Sturmian bounds for H₈⁷⁺ as a heptagonal pyramid

Nuclei 1–7 (charge 1) are at height z = 0, 2.3 from the z axis, at azimuths 0°, 360/7°, …, 2160/7°; nucleus 8 (charge 1) is at (0,0,2). They are held fixed. An electron in ℝ³, at distances r₁, …, r₈ from them, has H = −½Δ − 1/r₁ − … − 1/r₈ in atomic units. We enclose its ground energy E.

Bounds are rounded outwards (lower ones down, upper ones up), and the ratios Mv/v up for E's lower bound and down for its upper one. Gaps and percentages of −E come from the printed bounds.

The point group C₇v makes the sites within {1–7} equivalent. The table gives the distances Rᵢⱼ, the potential of the other charges Zⱼ, and ⟨H⟩ (rounded up) in each nucleus's own 1s orbital. Distances, overlaps and matrices are shown rounded, but used unrounded.
site | to 1 | to 2 | to 3 | to 4 | to 5 | to 6 | to 7 | to 8 | Σ Zⱼ/Rᵢⱼ | 1s energy
1 | 0 | 1.996 | 3.60 | 4.48 | 4.48 | 3.60 | 1.996 | 3.05 | 2.33 | −2.77
8 | 3.05 | 3.05 | 3.05 | 3.05 | 3.05 | 3.05 | 3.05 | 0 | 2.30 | −2.77
Site 8 gives E ≤ −2.77, and merging all 8 units of charge gives E ≥ −32.

In the inner product of −½Δ + k²/2, k/rᵢ = Σₙ Pᵢₙ/n, where Pᵢₙ projects on the n² Sturmians of shell n about site i (hydrogen orbitals, all with exponent k). So H ≥ −k²/2 exactly when K = Σ ZᵢPᵢₙ/n is at most k (Birman–Schwinger). Past shell N, replacing 1/n by 1/(N+1) raises K and gives a lower bound on E, while replacing it by 0 gives an upper bound. As Σₙ Pᵢₙ = 1, either leaves a finite matrix.

For N = 1, K ≤ 4 + ½Σ ZᵢPᵢ₁, and that sum's nonzero eigenvalues are those of Mᵢⱼ = S(Rᵢⱼ)Zⱼ, with the overlap S(R) = (1+kR)e^(−kR). For a positive v, the top one lies between the least and greatest (Mv)ᵢ/vᵢ (Collatz–Wielandt). At k = 4.6, S(1.996) = 0.0010 and the rest are under 0.0005. With v = 1 the greatest ratio is 1.003. So K ≤ 4 + 1.003/2 ≤ 4.6, and E ≥ −10.58.
For the upper bound, K ≥ Σ ZᵢPᵢ₁. At k = 1.5, S(1.996) = 0.200, S(3.05) = 0.058, S(3.60) = 0.029 and S(4.48) = 0.0093. Here are M, with its columns summed over equivalent sites, and a v:
M | 1–7 | 8 | v | Mv/v
1 | 1.477 | 0.058 | 2 | 1.505
8 | 0.403 | 1 | 1 | 1.806
So K reaches 1.505 ≥ 1.5, and E ≤ −1.125.

More shells, with k tuned, give these bounds in interval arithmetic. Only functions invariant under C₇v are needed, as the ground state is positive.
N | functions | tail 8/(N+1) | lower | upper | gap/(−E) | time
1 | 2 | 4 | −10.2 | −1.1 | 280% | 10 ms
2 | 7 | 8/3 | −5.61 | −1.68 | 121% | 10 ms
3 | 16 | 2 | −4.01 | −2.27 | 54% | 10 ms
4 | 30 | 8/5 | −3.47 | −2.75 | 22% | 10 ms
6 | 77 | 8/7 | −3.28 | −3.17 | 3.4% | 20 ms
8 | 157 | 8/9 | −3.257 | −3.225 | 0.99% | 40 ms
12 | 457 | 8/13 | −3.2484 | −3.2404 | 0.25% | 0.2 s
16 | 1000 | 8/17 | −3.2467 | −3.2432 | 0.11% | 1.0 s
20 | 1862 | 8/21 | −3.2461 | −3.2443 | 0.055% | 4.2 s
From N = 12 to 20 the gap falls like N^−2.9. The upper bound passes site 8's −2.77 by N = 6. An uncertified Ritz calculation in 380 Gaussians gives −3.2454.

A cut only misprices the weight beyond it. Here, uncertified, are the N = 20 trial state's weights ⟨Pᵢₙ⟩ in percent, the Gaussians' ⟨1/rᵢ⟩ = −∂E/∂Zᵢ, and the same derivative of the N = 2 lower bound.
site | n=1 | 2 | 3 | 4 | 5 | 6 | n>6 | ⟨1/rᵢ⟩ | at N=2
1 | 6.4 | 12.1 | 19.5 | 23.2 | 19.1 | 11.1 | 8.6 | 0.455 | 1.40
8 | 7.2 | 14.9 | 26.0 | 28.9 | 16.0 | 3.9 | 3.1 | 0.502 | 1.09
So ⟨−½Δ⟩ ≈ −3.245 + 7×0.455 + 0.502 ≈ 0.44. Cutting only some sites from 12 shells to 2 drops the lower bound from −3.249 to −5.556 for {1–7} (71% of −E) and −3.356 for {8} (3.3%).

Taking one nucleus away, with the others fixed, releases its repulsion less the rise in E:
removed | N | new E | repulsion lost | net energy released
1 | 9 | [−2.903, −2.883] | [2.3322, 2.3323] | [1.969, 1.991]
8 | 16 | [−2.8225, −2.8181] | [2.2966, 2.2967] | [1.8686, 1.8749]
Losing nucleus 1 provably releases most among these.